The spinless Salpeter equation for two quarks of mass 0.5 GeV in a Cornell potential with a Gaussian contact term

In the continuum in three dimensions (ħ = c = 1, r in GeV⁻¹), H = 2√(p² + 0.25) + V(r), with V = −0.5/r + 0.18r + 0.2e^(−r²). Bound the lowest level E for ℓ = 0, 1 and 3. Gaps are relative to the kinetic energy, without the rest mass.

Bounds are rounded outwards (lower ones down, upper ones up). Gaps and other percentages come from the printed numbers.

Two local substitutes for the root give lower bounds. One is Herbst's inequality, which in the sector ℓ is |p| ≥ C/r with C = 2Γ(ℓ/2 + 1)²/Γ(ℓ/2 + ½)². It's applied after √(p² + 0.25) ≥ s|p| + 0.5√(1 − s²) for any s in [0, 1]. The other uses that the square root is operator monotone: for any φ(r), 0.25 + p² ≥ M = 0.25 + φ′ + (2ℓ + 2)φ/r − φ², so H ≥ V + 2√M if M ≥ 0. From above, the root lies below each tangent (0.25 + p² + μ²)/(2μ), which gives a Schrödinger operator, and Ritz's method can take it exactly in momentum space. All bounds are proved in interval arithmetic. Brackets show the gap to the best bound on the other side.

For ℓ = 0, where the kinetic energy is about 0.436 (uncertified):
- With C = 2/π and s = 0.64, V + 1.28C/r ≥ 0.5001, with its minimum at r ≈ 1.6, and the mass adds about 0.7684, so E ≥ 1.268 (86%).
- φ = 0.5/r gives M = 0.25/r² + 0.25 and E ≥ 1.147 (114%), tightest at r ≈ 1.3.
- φ = 0.17/r + 0.255r e^(−0.2r) gives M = 0.1411/r² + 0.25 + 0.6783e^(−0.2r) − 0.051r e^(−0.2r) − 0.065025r²e^(−0.4r) and E ≥ 1.602 (9.5%), tightest at r ≈ 0.57 and 2.8.
- φ = 0.18/r + 0.154r e^(−0.2r) + 0.5r/(5 + r) gives M = 0.1476/r² + 0.25 + 0.40656e^(−0.2r) − 0.0308r e^(−0.2r) + 1.32/(5 + r) − 0.023716r²e^(−0.4r) − 0.154r²e^(−0.2r)/(5 + r) − 0.5r/(5 + r)² − 0.25r²/(5 + r)² and E ≥ 1.613 (7.0%), tightest at r ≈ 1.5 and 3.7.
- The best φ solves a Klein–Gordon problem: a validated node count shows 0.25 + p² ≥ max(1.627 − V, 0)²/4, so E ≥ 1.627 (3.7%).
- The nonrelativistic tangent μ = 0.5 adds 1 to the level of p²/0.5 + V, at most 0.7490, so E ≤ 1.749 (28%).
- The tangent μ = 0.71 adds about 1.0621 to the level of p²/0.71 + V, at most 0.6208, so E ≤ 1.683 (13%).
- The radial function e^(−0.58r) has ⟨V⟩ ≈ 0.1970 and ⟨p²⟩ = 0.3364, so Jensen's inequality would put its kinetic term below 1.5316. Its momentum density, ∝ p²/(p² + 0.3364)⁴, gives about 1.4543, so E ≤ 1.652 (5.7%).
- Polynomials of 4, 6 and 8 terms times e^(−1.2r) give E ≤ 1.64408, 1.64338 and 1.64332 (3.3 s).
So 1.627 ≤ E ≤ 1.64332, a gap of 3.7%. The last Ritz step gained 0.37% of that.

For ℓ = 1, where the kinetic energy is about 0.532 (uncertified):
- With C = π/2 and s = 0.72, V + 1.44C/r ≥ 1.1263, with its minimum at r ≈ 3.1, and the mass adds about 0.6940, so E ≥ 1.820 (52%).
- φ = 1.5/r gives M = 2.25/r² + 0.25 and E ≥ 1.787 (58%), tightest at r ≈ 3.0.
- φ = 0.27/r + 0.1806r e^(−0.1r) gives M = 0.7371/r² + 0.25 + 0.805476e^(−0.1r) − 0.01806r e^(−0.1r) − 0.03261636r²e^(−0.2r) and E ≥ 2.078 (3.7%), tightest at r ≈ 2.8.
- φ = 0.06/r + 0.1799r e^(−0.1r) + 0.247r/(4 + r²) gives M = 0.1764/r² + 0.25 + 0.877912e^(−0.1r) − 0.01799r e^(−0.1r) − 0.03236401r²e^(−0.2r) + 1.20536/(4 + r²) − 0.0888706r²e^(−0.1r)/(4 + r²) − 0.555009r²/(4 + r²)² and E ≥ 2.0897 (1.6%), tightest at r ≈ 2.0 and 4.8.
- The best φ gives E ≥ 2.0919 (1.1%).
- The nonrelativistic tangent μ = 0.5 adds 1 to the level of p²/0.5 + V, at most 1.23310, so E ≤ 2.2331 (27%).
- The tangent μ = 0.76 adds about 1.08895 to the level of p²/0.76 + V, at most 1.03914, so E ≤ 2.1281 (6.8%).
- The radial function r e^(−0.63r) has ⟨V⟩ ≈ 0.55993 and ⟨p²⟩ = 0.3969, so Jensen's inequality would put its kinetic term below 1.60861. Its momentum density, ∝ p⁴/(p² + 0.3969)⁶, gives about 1.55145, so E ≤ 2.1114 (3.7%).
- Polynomials of 4, 6 and 8 terms times r e^(−1.2r) give E ≤ 2.098208, 2.097950 and 2.097948 (3.4 s).
So 2.0919 ≤ E ≤ 2.097948, a gap of 1.1%. The last Ritz step gained under 0.1% of that.

For ℓ = 3, where the kinetic energy is about 0.751 (uncertified):
- With C = 9π/8 and s = 0.8, V + 1.6C/r ≥ 1.9265, with its minimum at r ≈ 5.4, and the mass adds about 0.6000, so E ≥ 2.526 (27%).
- φ = 4/r gives M = 12/r² + 0.25 and E ≥ 2.505 (30%), tightest at r ≈ 5.3.
- φ = 0.2/r + 14.7r/(100 + r²) gives M = 1.36/r² + 0.25 + 126.42/(100 + r²) − 245.49r²/(100 + r²)² and E ≥ 2.715 (2.0%), tightest at r ≈ 2.6 and 6.4.
- φ = 0.28/r + 11.4r/(100 + r²) + 10.1r/(400 + r²) gives M = 1.8816/r² + 0.25 + 96.216/(100 + r²) + 85.244/(400 + r²) − 152.76r²/(100 + r²)² − 230.28r²/((100 + r²)(400 + r²)) − 122.21r²/(400 + r²)² and E ≥ 2.7223 (1.1%), tightest at r ≈ 3.4 and 6.6.
- The best φ gives E ≥ 2.7268 (0.47%).
- The nonrelativistic tangent μ = 0.5 adds 1 to the level of p²/0.5 + V, at most 1.95667, so E ≤ 2.9567 (31%).
- The tangent μ = 0.88 adds about 1.16409 to the level of p²/0.88 + V, at most 1.59292, so E ≤ 2.7571 (4.0%).
- The radial function r³ e^(−0.75r) has ⟨V⟩ ≈ 0.98631 and ⟨p²⟩ = 0.5625, so Jensen's inequality would put its kinetic term below 1.80278. Its momentum density, ∝ p⁸/(p² + 0.5625)¹⁰, gives about 1.75666, so E ≤ 2.7430 (2.2%).
- Polynomials of 4, 6 and 8 terms times r³ e^(−1.2r) give E ≤ 2.730313, 2.730309 and 2.730308 (3.5 s).
So 2.7268 ≤ E ≤ 2.730308, a gap of 0.47%. The last Ritz step gained under 0.1% of that.

The step from ℓ = 0 to ℓ = 1 is therefore between 0.448 and 0.471 GeV.